Charge transfer with three strictly correlated electrons on 8 sites of a square lattice

A finite lattice model has three electrons, at most two per site. The sites are A (1,0), B (2,0), C (0,1), D (1,1), E (2,1), F (0,2), G (1,2), H (1,3):

    A B
  C D E
  F G
    H

The Coulomb pair energy 120/r is rounded to w = 120, 85, 60, 54, 42, 40, 38 at squared distances r² = 1, 2, 4, 5, 8, 9, 10. A pair on one site has w = 240. For 0 ≤ x ≤ 0.6 the mean occupations are ρ = A 0.7 − x, B 0.4, C 0.1 + x, D 0.5, E x, F 0.7 − x, G 0.6 − x, H x. A plan is a mixture of configurations (lists of occupied sites) with these means, and V(x) is the least mean repulsion of any plan.

The pair energies are
    A   B   C   D   E   F   G   H
A 240 120  85 120  85  54  60  40
B     240  54  85 120  42  54  38
C         240 120  60 120  85  54
D             240 120  85 120  60
E                 240  54  85  54
F                     240 120  85
G                         240 120
H                             240

Lower bounds. For a potential u on the sites, let c be the least of repulsion minus summed u over the 112 configurations. Averaging over a plan gives V(x) ≥ c + Σ u_i ρ_i(x), a line of slope u_C + u_E + u_H − u_A − u_F − u_G. Each u below is optimal at the stated x, and a configuration that attains c is in brackets.
1. At x = 0, u = (86, 39, 35, 105, 35, 39, 80, 0) has c = 234 − 205 = 29 (ABG) and Σuρ = 207.1 − 135x, so V ≥ 236.1 − 135x.
2. At x = 0.6, u = (62, 25, 76, 132, 66, 29, 62, 0) has c = 230 − 204 = 26 (ACE) and Σuρ = 184.5 − 11x, so V ≥ 210.5 − 11x.
3. Lines 1 and 2 cross at x ≈ 0.21, where u = (37, 0, 41, 93, 37, 45, 78, 16) has c = 230 − 156 = 74 (ACG) and Σuρ = 154.8 − 66x, so V ≥ 228.8 − 66x.
4. Lines 1 and 3 cross at x ≈ 0.11, where u = (37, 0, 37, 93, 37, 41, 78, 12) has c = 230 − 152 = 78 (ACG) and Σuρ = 151.6 − 70x, so V ≥ 229.6 − 70x.
5. Lines 2 and 3 cross at x ≈ 0.33, where u = (62, 25, 66, 118, 62, 29, 62, 0) has c = 230 − 190 = 40 (ACE) and Σuρ = 176.5 − 25x, so V ≥ 216.5 − 25x.
6. Lines 2 and 5 cross at x ≈ 0.43, where u = (62, 25, 76, 128, 62, 29, 62, 0) has c = 230 − 200 = 30 (ACE) and Σuρ = 182.5 − 15x, so V ≥ 212.5 − 15x.

Upper bounds. At both ends, and wherever the highest line changes, a plan attains it:
x = 0: 0.3 AFG + 0.3 BDF + 0.1 ABG + 0.1 ACG + 0.1 ADF + 0.1 ADG costs 0.3·234 + 0.3·212 + 0.1·234 + 0.1·230 + 0.1·259 + 0.1·300 = 236.1.
Lines 1 and 4, x = 6.5/65 = 0.1: 0.4 BDF + 0.2 ACG + 0.2 AFG + 0.1 ADH + 0.1 AEG costs 0.4·212 + 0.2·230 + 0.2·234 + 0.1·220 + 0.1·230 = 222.6.
Lines 4 and 3, x = 0.8/4 = 0.2: 0.3 BDF + 0.2 ACG + 0.1 ADH + 0.1 AEF + 0.1 AFG + 0.1 BDH + 0.1 CEG costs 0.3·212 + 0.2·230 + 0.1·220 + 0.1·193 + 0.1·234 + 0.1·183 + 0.1·230 = 215.6.
Lines 3 and 5, x = 12.3/41 = 0.3: 0.3 BDF + 0.2 ACG + 0.1 ADH + 0.1 AEF + 0.1 BDH + 0.1 CEG + 0.1 CEH costs 0.3·212 + 0.2·230 + 0.1·220 + 0.1·193 + 0.1·183 + 0.1·230 + 0.1·168 = 209.
Lines 5 and 6, x = 4/10 = 0.4: 0.3 BDF + 0.2 CEH + 0.1 ACE + 0.1 ACG + 0.1 ADH + 0.1 BDH + 0.1 CEG costs 0.3·212 + 0.2·168 + 0.1·230 + 0.1·230 + 0.1·220 + 0.1·183 + 0.1·230 = 206.5.
Lines 6 and 2, x = 2/4 = 0.5: 0.2 ACE + 0.2 BDF + 0.2 BDH + 0.2 CEH + 0.1 CDH + 0.1 CEG costs 0.2·230 + 0.2·212 + 0.2·183 + 0.2·168 + 0.1·234 + 0.1·230 = 205.
x = 0.6: 0.4 CEH + 0.2 BDH + 0.1 ACE + 0.1 BCD + 0.1 BDF + 0.1 CDE costs 0.4·168 + 0.2·183 + 0.1·230 + 0.1·259 + 0.1·212 + 0.1·300 = 203.9.
Mixing neighbouring plans attains it in between, so V is exact throughout. Its greatest sag below its end-to-end chord is 11, and relative to that the largest gap was 63% with 2 lines, 12% with 3 or 4 and 2.6% with 5.

At a kink two potentials are optimal, so their difference stops a combination of counts n from fluctuating:
x | slope | in every optimal plan
0.1 | −135 → −70 | 10n(H) − 4n(G) − 14n(D) − 41n(B) − 51n(A) = −55, and also n(AB) = 1
0.2 | −70 → −66 | n(CFH) = 1
0.3 | −66 → −25 | n(FGH) = 1
0.4 | −25 → −15 | n(CD) = 1
0.5 | −15 → −11 | n(DE) = 1
For any bias b between −135 and −70, V(x) − bx is least at x = 0.1.